Delsarte–Yudin bounds for 31 axes on ℝP² with the Coulomb repulsion 1/r

N = 31 undirected axes in ℝ³ act as classical particles. Two at an angle θ have the distance r = sin θ. The energy E sums 1/r over all 465 pairs, and E₀ is its minimum.

Bounds are rounded outwards (lower ones down, upper ones up). Gaps come from the printed bounds.

With t = cos²θ, a pair has f(t) = 1/(1 − t)^(1/2). The zonal polynomials of ℝP² are P₁ = (3t − 1)/2, P₂ = (35t² − 30t + 3)/8, P₃ = (231t³ − 315t² + 105t − 5)/16, P₄ = (6435t⁴ − 12012t³ + 6930t² − 1260t + 35)/128, P₅ = (46189t⁵ − 109395t⁴ + 90090t³ − 30030t² + 3465t − 63)/256, P₆ = (676039t⁶ − 1939938t⁵ + 2078505t⁴ − 1021020t³ + 225225t² − 18018t + 231)/1024, … By the addition theorem, each structure factor S_k = 1 + (2/31) Σ_pairs P_k(t) is a sum of squares. For h = Σ c_k P_k,
E = 480.5 c₀ − 15.5 h(1) + Σ_pairs (f − h) + 15.5 Σ_(k≥1) c_k S_k,
so E₀ ≥ 480.5 c₀ − 15.5 h(1) if h ≤ f and c₁, c₂, … ≥ 0.

Where should h touch f? The uniform moments are ⟨t^j⟩ = 1/3, 1/5, 1/7, 1/9, 1/11, 1/13, 1/15, … If S₁ to S_m vanished, a particle's 30 partners would have Σ t^j = 31⟨t^j⟩ − 1 = 28/3, 26/5, 24/7, 22/9, 20/11, 18/13, 16/15, … up to j = m. Rule m, the Gauss or Radau quadrature for these sums, puts w partners at each root t of a polynomial. As f's derivatives are nonnegative, its Hermite interpolant there is an h ≤ f. Each has c_k ≥ 0, and proves E₀ ≥ 15.5 Σ w f. The last column is the rule's own 1 + Σ w P_(m+1)(t), which no real configuration can make negative. All entries are calculated from the unrounded t and w.
m | polynomial | t (w) | f(t) | lower bound | S_(m+1)
1 | 45t − 14 | 0.311 (30) | 1.205 | 560.2 | −10
2 | t(70t − 39) | 0 (13.25), 0.557 (16.75) | 1.000, 1.503 | 595.5 | −7.7
3 | 875t² − 690t + 63 | 0.105 (19.32), 0.683 (10.68) | 1.057, 1.777 | 610.72 | −5.8
4 | t(1323t² − 1330t + 255) | 0 (8.3), 0.258 (14.07), 0.747 (7.63) | 1.000, 1.161, 1.990 | 617.17 | −3.9
5 | 1848t³ − 2205t² + 630t − 25 | 0.047 (13.23), 0.369 (10.59), 0.777 (6.18) | 1.024, 1.259, 2.116 | 619.415 | −1.4
6 | t(2145t³ − 2772t² + 945t − 70) | 0 (4.86), 0.102 (10.16), 0.407 (9.14), 0.783 (5.84) | 1.000, 1.055, 1.299, 2.145 | 619.747 | 3.5
At m = 7, 19305t⁴ − 12012t³ − 6930t² + 3780t − 175 has a root outside (0, 1). Rule 6 has S₈ = 5.1, S₉ = −4.1, S₁₀ = 2.0, S₁₁ = −0.068, S₁₂ = 1.2.

For an explicit h of degree 5, round the nodes to 0.05, 0.05, 0.37, 0.37, 0.78, 0.78 (doubled where h is tangent). Calculated unrounded and shown to 5 decimals, f's divided differences are
order 0: 1.02598, 1.02598, 1.25988, 1.25988, 2.13201, 2.13201
order 1: 0.53999, 0.73095, 0.99991, 2.12714, 4.84547
order 2: 0.59675, 0.8405, 2.74934, 6.63009
order 3: 0.76171, 2.61486, 9.46523
order 4: 2.53855, 9.38408
order 5: 9.37743
h = 1.02598 + 0.53999(t − 0.05) + 0.59675(t − 0.05)² + 0.76171(t − 0.05)²(t − 0.37) + 2.53855(t − 0.05)²(t − 0.37)² + 9.37743(t − 0.05)²(t − 0.37)²(t − 0.78)
= 0.99813 + 0.58783t − 0.92615t² + 6.77457t³ − 12.65289t⁴ + 9.37743t⁵
= 1.42326 + 1.25519 P₁ + 0.80041 P₂ + 0.438 P₃ + 0.1901 P₄ + 0.05197 P₅.
Here f − h = (t − 0.05)²(t − 0.37)²(t − 0.78)² f⁽⁶⁾(ξ)/720 ≥ 0, h(1) = 4.1589 and E₀ ≥ 619.41.

Rule 6 violates S₉ ≥ 0. Linear programs go further, with h ≤ f proved in interval arithmetic.
degree | k > 6 held at S_k ≈ 0 | nearest shells t (w) with w ≥ 0.01, uncertified | lower bound | next S_k ≤ −0.002 (k ≤ 22) | seconds
9 | 9 | 0.153 (6.89), 0.419 (8.44), 0.784 (5.78) | 619.783 | S₁₀ = −3.0 | 0.06
10 | 9, 10 | 0.259 (5.07), 0.444 (6.63), 0.785 (5.7) | 619.818 | S₁₁ = −1.9 | 0.05
11 | 9, 10, 11 | 0.328 (6.25), 0.479 (4.24), 0.786 (5.64) | 619.839 | S₁₂ = −0.22 | 0.05
12 | 9, 10, 11, 12 | 0.334 (6.36), 0.483 (3.99), 0.786 (5.64) | 619.841 | S₁₇ = −1.1 | 0.08
22 | 9, 10, 11, 12, 17, 18 | 0.336 (6.35), 0.483 (3.95), 0.786 (5.63) | 619.841 | – | 0.1

The best of 1000 numerical descents has, numerically, the point group C2h, 18 kinds of site and the Delaunay coordinations 5 (×7), 6 (×23), 7 (×1), with t from 1×10⁻⁶ to 0.820. Its verified energy gives 619.841 ≤ E₀ ≤ 620.064. Random positions average 730.4, so the correlation energy (the amount that the upper bound saves) is 110.3. Relative to the correlation energy, the gap is 54% at degree 1, 22% at 2, 8.5% at 3, 2.6% at 4, 0.59% at 5, 0.29% at 6, 0.25% at 9, 0.22% at 10, 0.20% at 11, 0.20% at 12 and 0.20% at 22.

Of the remaining gap of 0.223, Σ (f − h) supplies 38.1% (all shares are uncertified, and from unrounded values). Here the trial's pairs are assigned to the relaxed optimum's nearest shell in t:
r | partners, relaxed | partners, trial | share of gap
0.463 | 5.63 | 5.81 | 36.0%
0.719 | 3.95 | 3.87 | 1.8%
0.815 | 6.35 | 6.52 | 0.3%
0.930 | 2.34 | 2.19 | under 0.1%
0.954 | 4.56 | 4.19 | under 0.1%
0.989 | 6.21 | 4.9 | under 0.1%
1.000 | 0.96 | 2.52 | under 0.1%
The S_k supply 61.9%, with 11.5% from those that the next table leaves out. Forbidding P_k at degree 22 adds the last column to the relative gap. A 0 means zero within the solvers' tolerance.
k | c_k | relaxed S_k | trial S_k | share of gap | loss
1 | 1.29 | 0 | 2.0×10⁻⁵ | 0.2% | 126%
2 | 0.851 | 0 | 7.2×10⁻⁵ | 0.4% | 47%
4 | 0.242 | 0 | 0.0034 | 5.8% | 6.6%
5 | 0.0922 | 0 | 0.020 | 12.8% | 2.1%
6 | 0.0216 | 0 | 0.13 | 19.8% | 0.28%
7 | 0 | 4.4 | 4.4 | 0% | 0
8 | 0 | 2.0 | 1.5 | 0% | 0
9 | 0.00344 | 0 | 0.099 | 2.4% | 0.057%
10 | 0.00377 | 0 | 0.34 | 9.0% | 0.040%

No slack term can exceed the gap, so a ground state has every r ≥ 0.3 (by interval bounds on the last f − h; the trial's least is 0.424) and S₁ ≤ 0.223/(15.5c₁) ≤ 0.012.